A particle in a wavy disc with the harmonics 4 and 6

A hard wall follows (0.8ρ cos t, ρ sin t), with ρ = 1 + 0.1 cos 4t − 0.05 cos 6t. Bound the lowest eigenvalue λ of the continuum −∇² inside.

Bounds, including those on the sums u and v, are rounded outwards (lower ones down, upper ones up). Percentages come from the printed bounds.

The area is 0.805π, so Faber–Krahn gives λ ≥ 7.184. In polar coordinates, these two sums solve −∇²ψ = k²ψ exactly, for k = 2.7 and 2.85:

u = J₀(2.7r) − 0.21 J₂(2.7r) cos 2θ + 1.3 J₄(2.7r) cos 4θ − 19 J₆(2.7r) cos 6θ
v = J₀(2.85r) − 0.04 J₂(2.85r) cos 2θ + 0.68 J₄(2.85r) cos 4θ − 11 J₆(2.85r) cos 6θ

Along the part of the wall that symmetry doesn't repeat, with each term rounded to three decimals and left out if that gives zero:

t | r, θ | u on the wall | v on the wall
0° | 0.840, 0.0° | 0.073 − 0.086 + 0.069 − 0.047 = 0.009 | 0.006 − 0.017 + 0.043 − 0.037 = −0.005
7.5° | 0.845, 9.3° | 0.066 − 0.082 + 0.056 − 0.027 = 0.013 | −0.002 − 0.016 + 0.035 − 0.021 = −0.004
15° | 0.856, 18.5° | 0.050 − 0.070 + 0.020 + 0.019 = 0.019 | −0.017 − 0.014 + 0.013 + 0.015 = −0.003
22.5° | 0.862, 27.4° | 0.041 − 0.051 − 0.025 + 0.052 = 0.017 | −0.026 − 0.010 − 0.016 + 0.041 = −0.011
30° | 0.854, 35.8° | 0.052 − 0.027 − 0.059 + 0.042 = 0.008 | −0.016 − 0.006 − 0.037 + 0.033 = −0.026
37.5° | 0.834, 43.8° | 0.081 − 0.004 − 0.067 + 0.006 = 0.016 | 0.014 − 0.001 − 0.042 + 0.004 = −0.025
45° | 0.815, 51.3° | 0.110 + 0.018 − 0.056 − 0.024 = 0.048 | 0.043 + 0.004 − 0.035 − 0.019 = −0.007
52.5° | 0.817, 58.5° | 0.107 + 0.038 − 0.037 − 0.039 = 0.069 | 0.040 + 0.008 − 0.023 − 0.031 = −0.006
60° | 0.859, 65.2° | 0.046 + 0.057 − 0.012 − 0.045 = 0.046 | −0.022 + 0.011 − 0.007 − 0.035 = −0.053
67.5° | 0.939, 71.7° | −0.066 + 0.076 + 0.029 − 0.030 = 0.009 | −0.132 + 0.015 + 0.018 − 0.023 = −0.122
75° | 1.037, 77.9° | −0.185 + 0.092 + 0.092 + 0.045 = 0.044 | −0.245 + 0.018 + 0.057 + 0.035 = −0.135
82.5° | 1.119, 84.0° | −0.267 + 0.100 + 0.160 + 0.181 = 0.174 | −0.317 + 0.019 + 0.098 + 0.140 = −0.060
90° | 1.150, 90.0° | −0.294 + 0.102 + 0.190 + 0.260 = 0.258 | −0.339 + 0.019 + 0.116 + 0.200 = −0.004

A fine grid with a bound on the second derivative proves u ≥ 0.0072 and v ≤ −0.0023 on the whole wall. As v(0) = 1, a nodal domain of v lies inside, so λ ≤ 2.85² = 8.1225. If u were negative somewhere inside, that nodal domain would have the level 2.7², and so by Faber–Krahn an area of at least 0.7933π. For r ≤ 0.15, |Jₘ(x)| ≤ (x/2)ᵐ/m! gives u ≥ J₀(0.405) − 0.005 > 0. The remaining area 0.7825π is too small. So u is positive, and by Barta λ ≥ 2.7² = 7.29. Linear programs for the coefficients, which must leave a margin for the gaps in the grid, give:

highest order | lower | upper | gap/upper | time
0 | 4.37 | 8.77 | 50% | 0.2 s
2 | 6.24 | 8.64 | 28% | 0.4 s
4 | 6.92 | 8.45 | 18% | 0.4 s
8 | 7.39 | 8.02 | 7.9% | 0.6 s
14 | 7.61 | 7.81 | 2.6% | 0.9 s
22 | 7.66 | 7.77 | 1.4% | 1.1 s
34 | 7.669 | 7.756 | 1.1% | 1.1 s

The best lower bound, 7.669, beats Faber–Krahn by 6.8%.